H₅⁴⁺ as an irregular planar cluster: a lower bound from the local energy, built term by term

An electron moves around these fixed nuclei, with positions (x, y, z) in bohr:
  1: charge 1 at (1.4, 2.3, 0)
  2: charge 1 at (0.1, −1, 0)
  3: charge 1 at (−3.2, −2.2, 0)
  4: charge 1 at (−2, 2.3, 0)
  5: charge 1 at (3.7, −1.5, 0)
E is the ground-state energy. In atomic units, without the constant repulsion between the nuclei, H = −∇²/2 + V, where V is the sum over the nuclei of −(charge)/(distance from the nucleus). Write Δ for ∇².
A variational calculation with many Gaussians gives E ≈ −1.6442 (computed). The task is to prove a lower bound without a basis set.

Terms that are alike share a coefficient, and are written as sums:
  Σ is over all the nuclei
  Σ_A is over nucleus 1
  Σ_B is over nucleus 2
  Σ_C is over nucleus 3
  Σ_D is over nucleus 4
  Σ_F is over nucleus 5
  Σ_L is over the pair (2, 3), 3.5 apart
  Σ_M is over the pair (1, 2), 3.5 apart
  Σ_O is over the pair (2, 4), 3.9 apart
  Σ_P is over the pair (1, 5), 4.4 apart
Inside a sum, a is the electron's distance from the first nucleus and b from the second. So |∇a| = 1 and Δa = 2/a, and c = ∇a·∇b is the cosine of the angle between the directions to the two nuclei. Also r² = x² + y² + z².

The local energy of φ = exp(−S) is
  W = Hφ/φ = V + ΔS/2 − |∇S|²/2.
For any state ψ, integration by parts gives ⟨ψ|H − W|ψ⟩ = ∫|∇ψ − ψ∇φ/φ|²/2 ≥ 0, so E ≥ inf W (Barta's inequality). Here S must be finite inside the region. It may have cusps, but no kink across a surface, which would add a delta function to W. W is concave in the coefficients of S, so optimizing them is a convex problem with one constraint for each configuration, and only a few constraints are active. Limits are for ε → 0⁺. Where W diverges, the constraint is that its leading coefficient is not negative. Multipliers and optimized values are only computed. The multipliers add up to 1, apart from those where W diverges, and negligible ones are left out. “Proved” means that W ≥ the bound was verified for all configurations by interval arithmetic on boxes, with 1/r as a coordinate far away, and with each pole bounded through its coefficient. Proved bounds are rounded down, and the gaps and their percentages come from the bounds and E as printed.

Start with S = α Σ_A(a) + β Σ_B(a) + γ Σ_C(a) + δ Σ_D(a) + η Σ_F(a), a product of orbitals on all the nuclei. W's poles at the nuclei must not be negative, so α ≥ 1, β ≥ 1, γ ≥ 1, δ ≥ 1 and η ≥ 1. But far away all the ∇a are parallel, so |∇S|² tends to at least 25, and the best bound is only −25/2. S needs each cusp only near its own nucleus.

Each new term comes from a scan of simple ones, with additive constants sized from the variational calculation. Every candidate in turn is added, with all the coefficients roughly optimized, and one is picked by how close its bound comes to the computed E, with a penalty for a long formula. The other candidates shown are sampled afterwards, favouring those that gain, but leaving out any that beat it or nearly tie. Pairs of the candidates shown are tried too, though some may be skipped. A pair is kept only if it looks clearly better than those tried that include the term picked and have no tiny coefficient. The search also tries dropping a term that it added earlier. These tries are reported only when they are adopted.

Round 1. About 400 candidates are tried for a term ζf, including these:
  f = Σ_P(a/(a + b)), Δf = Σ_P(2/(a(a + b)) − 2(2 + c)/(a + b)² − 2a/(b(a + b)²) + 4a(1 + c)/(a + b)³).
  f = xy/√(0.5 + r²), Δf = 3r²xy/((0.5 + r²)²√(0.5 + r²)) − 7xy/((0.5 + r²)√(0.5 + r²)).
  f = ln(Σ_A(exp(−0.8a)) + 2 Σ_B(exp(−0.8a)) + Σ_C(exp(−0.8a)) + Σ_D(exp(−0.8a)) + Σ_F(exp(−0.8a))).
  f = Σ_M((a − b)⁴), Δf = Σ_M(8(a − b)³/a − 8(a − b)³/b + 24(1 − c)(a − b)²).
  f = Σ_P(ln(a + b)), Δf = Σ_P(2/(a(a + b)) + 2/(b(a + b)) − 2(1 + c)/(a + b)²).
With all the coefficients optimized again:
  f | best ζ | bound
  Σ_P(a/(a + b)) | no gain (meaning under about 1% of what is left to gain)
  xy/√(0.5 + r²) | no gain
  ln(Σ_A(exp(−0.8a)) + 2 Σ_B(exp(−0.8a)) + Σ_C(exp(−0.8a)) + Σ_D(exp(−0.8a)) + Σ_F(exp(−0.8a))) | −1.4 | −1.70
  Σ_M((a − b)⁴) | −0.0064 | −4.56
  Σ_P(ln(a + b)) | 1.2 | −10.87
Keep ln(Σ_A(exp(−0.8a)) + 2 Σ_B(exp(−0.8a)) + Σ_C(exp(−0.8a)) + Σ_D(exp(−0.8a)) + Σ_F(exp(−0.8a))), so that S = α Σ_A(a) + β Σ_B(a) + γ Σ_C(a) + δ Σ_D(a) + η Σ_F(a) + ζ ln(Σ_A(exp(−0.8a)) + 2 Σ_B(exp(−0.8a)) + Σ_C(exp(−0.8a)) + Σ_D(exp(−0.8a)) + Σ_F(exp(−0.8a))).
With ζ = −1.41, η = 0.08, δ = 0.06, γ = 0.09, β = 0.005 and α = 0.106, E ≥ −1.705 is proved, which leaves a gap of 0.061 to the computed E.

Round 2. About 390 candidates are tried for a term κf, including these:
  f = Σ_O((a − b)⁴), Δf = Σ_O(8(a − b)³/a − 8(a − b)³/b + 24(1 − c)(a − b)²).
  f = ln(Σ_A(exp(−1.2a)) + Σ_B(exp(−1.2a)) + Σ_C(exp(−1.2a)) + Σ_D(exp(−1.2a)) + 2 Σ_F(exp(−1.2a))).
  f = Σ_L((a − b)³), Δf = Σ_L(−6a²/b + 30a + 6b²/a − 30b − 12ac + 12bc).
  f = y²/(5 + r²), Δf = 2/(5 + r²) − 14y²/(5 + r²)² + 8r²y²/(5 + r²)³.
With all the coefficients optimized again:
  f | best κ | bound
  Σ_O((a − b)⁴) | −0.00017 | −1.6940
  ln(Σ_A(exp(−1.2a)) + Σ_B(exp(−1.2a)) + Σ_C(exp(−1.2a)) + Σ_D(exp(−1.2a)) + 2 Σ_F(exp(−1.2a))) | 0.14 | −1.6954
  Σ_L((a − b)³) | −0.0017 | −1.6926
  y²/(5 + r²) | −0.099 | −1.6932
Keep Σ_L((a − b)³), so that S = α Σ_A(a) + β Σ_B(a) + γ Σ_C(a) + δ Σ_D(a) + η Σ_F(a) + ζ ln(Σ_A(exp(−0.8a)) + 2 Σ_B(exp(−0.8a)) + Σ_C(exp(−0.8a)) + Σ_D(exp(−0.8a)) + Σ_F(exp(−0.8a))) + κ Σ_L((a − b)³).
With κ = −0.0017, ζ = −1.42, η = 0.07, δ = 0.07, γ = 0.04, β = 0.04 and α = 0.1, E ≥ −1.694 is proved, which leaves a gap of 0.050.

Round 3. About 390 candidates are tried for a term νf, including these:
  f = ln(Σ_A(exp(−1.2a)) + Σ_B(exp(−1.2a)) + Σ_C(exp(−1.2a)) + 1.5 Σ_D(exp(−1.2a)) + Σ_F(exp(−1.2a))).
  f = ln(Σ_A(exp(−2a)) + Σ_B(exp(−2a)) + Σ_C(exp(−2a)) + 1.5 Σ_D(exp(−2a)) + Σ_F(exp(−2a))).
  f = Σ_O((a − b)⁴).
  f = ln(Σ_A(exp(−2a)) + Σ_B(exp(−2a)) + Σ_C(exp(−2a)) + 2 Σ_D(exp(−2a)) + Σ_F(exp(−2a))).
  f = z²/(2 + r²)², Δf = 2/(2 + r²)² − 28z²/(2 + r²)³ + 24r²z²/(2 + r²)⁴.
With all the coefficients optimized again:
  f | best ν | bound
  ln(Σ_A(exp(−1.2a)) + Σ_B(exp(−1.2a)) + Σ_C(exp(−1.2a)) + 1.5 Σ_D(exp(−1.2a)) + Σ_F(exp(−1.2a))) | 0.11 | −1.688
  ln(Σ_A(exp(−2a)) + Σ_B(exp(−2a)) + Σ_C(exp(−2a)) + 1.5 Σ_D(exp(−2a)) + Σ_F(exp(−2a))) | 0.016 | −1.688
  Σ_O((a − b)⁴) | −0.00023 | −1.681
  ln(Σ_A(exp(−2a)) + Σ_B(exp(−2a)) + Σ_C(exp(−2a)) + 2 Σ_D(exp(−2a)) + Σ_F(exp(−2a))) | 0.017 | −1.688
  z²/(2 + r²)² | no gain
Keep Σ_O((a − b)⁴), so that S = α Σ_A(a) + β Σ_B(a) + γ Σ_C(a) + δ Σ_D(a) + η Σ_F(a) + ζ ln(Σ_A(exp(−0.8a)) + 2 Σ_B(exp(−0.8a)) + Σ_C(exp(−0.8a)) + Σ_D(exp(−0.8a)) + Σ_F(exp(−0.8a))) + κ Σ_L((a − b)³) + ν Σ_O((a − b)⁴).
With ν = −0.0002, κ = −0.0015, ζ = −1.37, η = 0.063, δ = 0.05, γ = 0.075, β = 0.02 and α = 0.146, E ≥ −1.683 is proved, which leaves a gap of 0.039.

Round 4. About 390 candidates are tried for a term τf, including these:
  f = ln(Σ_A(exp(−a)) + Σ_B(exp(−a)) + Σ_C(exp(−a)) + Σ_D(exp(−a)) + 1.5 Σ_F(exp(−a))).
  f = ln(Σ_A(exp(−0.5a)) + Σ_B(exp(−0.5a)) + Σ_C(exp(−0.5a)) + 1.5 Σ_D(exp(−0.5a)) + Σ_F(exp(−0.5a))).
  f = ln(Σ_A(exp(−a)) + Σ_B(exp(−a)) + Σ_C(exp(−a)) + 0.7 Σ_D(exp(−a)) + Σ_F(exp(−a))).
  f = ln(Σ(1/(1 + a²))), for which, with m for the sum, ∇m = Σ((−2a/(1 + a²)²)∇a), Δm = Σ(8a²/(1 + a²)³ − 6/(1 + a²)²) and Δf = Δm/m − |∇m|²/m².
  f = Σ_M(ln(0.5 + ab)), Δf = Σ_M(2a/(b(0.5 + ab)) + 2b/(a(0.5 + ab)) + 2c/(0.5 + ab) − a²/(0.5 + ab)² − b²/(0.5 + ab)² − 2abc/(0.5 + ab)²).
With all the coefficients optimized again:
  f | best τ | bound
  ln(Σ_A(exp(−a)) + Σ_B(exp(−a)) + Σ_C(exp(−a)) + Σ_D(exp(−a)) + 1.5 Σ_F(exp(−a))) | 0.20 | −1.675
  ln(Σ_A(exp(−0.5a)) + Σ_B(exp(−0.5a)) + Σ_C(exp(−0.5a)) + 1.5 Σ_D(exp(−0.5a)) + Σ_F(exp(−0.5a))) | no gain
  ln(Σ_A(exp(−a)) + Σ_B(exp(−a)) + Σ_C(exp(−a)) + 0.7 Σ_D(exp(−a)) + Σ_F(exp(−a))) | 0.17 | −1.678
  ln(Σ(1/(1 + a²))) | 0.0065 | −1.681
  Σ_M(ln(0.5 + ab)) | no gain
Keep ln(Σ_A(exp(−a)) + Σ_B(exp(−a)) + Σ_C(exp(−a)) + Σ_D(exp(−a)) + 1.5 Σ_F(exp(−a))), so that S = α Σ_A(a) + β Σ_B(a) + γ Σ_C(a) + δ Σ_D(a) + η Σ_F(a) + ζ ln(Σ_A(exp(−0.8a)) + 2 Σ_B(exp(−0.8a)) + Σ_C(exp(−0.8a)) + Σ_D(exp(−0.8a)) + Σ_F(exp(−0.8a))) + κ Σ_L((a − b)³) + ν Σ_O((a − b)⁴) + τ ln(Σ_A(exp(−a)) + Σ_B(exp(−a)) + Σ_C(exp(−a)) + Σ_D(exp(−a)) + 1.5 Σ_F(exp(−a))).
With τ = 0.2, ν = −0.00023, κ = −0.0015, ζ = −1.66, η = 0.066, δ = 0.05, γ = 0.084, β = −0.018 and α = 0.15, E ≥ −1.677 is proved, which leaves a gap of 0.033.

So far, S = 0.15 Σ_A(a) − 0.018 Σ_B(a) + 0.084 Σ_C(a) + 0.05 Σ_D(a) + 0.066 Σ_F(a) − 1.66 ln(Σ_A(exp(−0.8a)) + 2 Σ_B(exp(−0.8a)) + Σ_C(exp(−0.8a)) + Σ_D(exp(−0.8a)) + Σ_F(exp(−0.8a))) − 0.0015 Σ_L((a − b)³) − 0.00023 Σ_O((a − b)⁴) + 0.2 ln(Σ_A(exp(−a)) + Σ_B(exp(−a)) + Σ_C(exp(−a)) + Σ_D(exp(−a)) + 1.5 Σ_F(exp(−a)))
gives E ≥ −1.677. The gap is 2.0% of the binding energy, −E.

The search went further. Those steps are left out, as each gained little or was not proved, but they did lead to a better bound. The best one proved is E ≥ −1.675, which leaves a gap of 0.031, and comes from
  S = 0.153 Σ_A(a) − 0.016 Σ_B(a) + 0.077 Σ_C(a) + 0.056 Σ_D(a) + 0.06 Σ_F(a) − 1.68 ln(Σ_A(exp(−0.8a)) + 2 Σ_B(exp(−0.8a)) + Σ_C(exp(−0.8a)) + Σ_D(exp(−0.8a)) + Σ_F(exp(−0.8a))) − 0.0015 Σ_L((a − b)³) − 0.0002 Σ_O((a − b)⁴) + 0.21 ln(Σ_A(exp(−a)) + Σ_B(exp(−a)) + Σ_C(exp(−a)) + Σ_D(exp(−a)) + 1.5 Σ_F(exp(−a))) + 0.06/(2 + r²).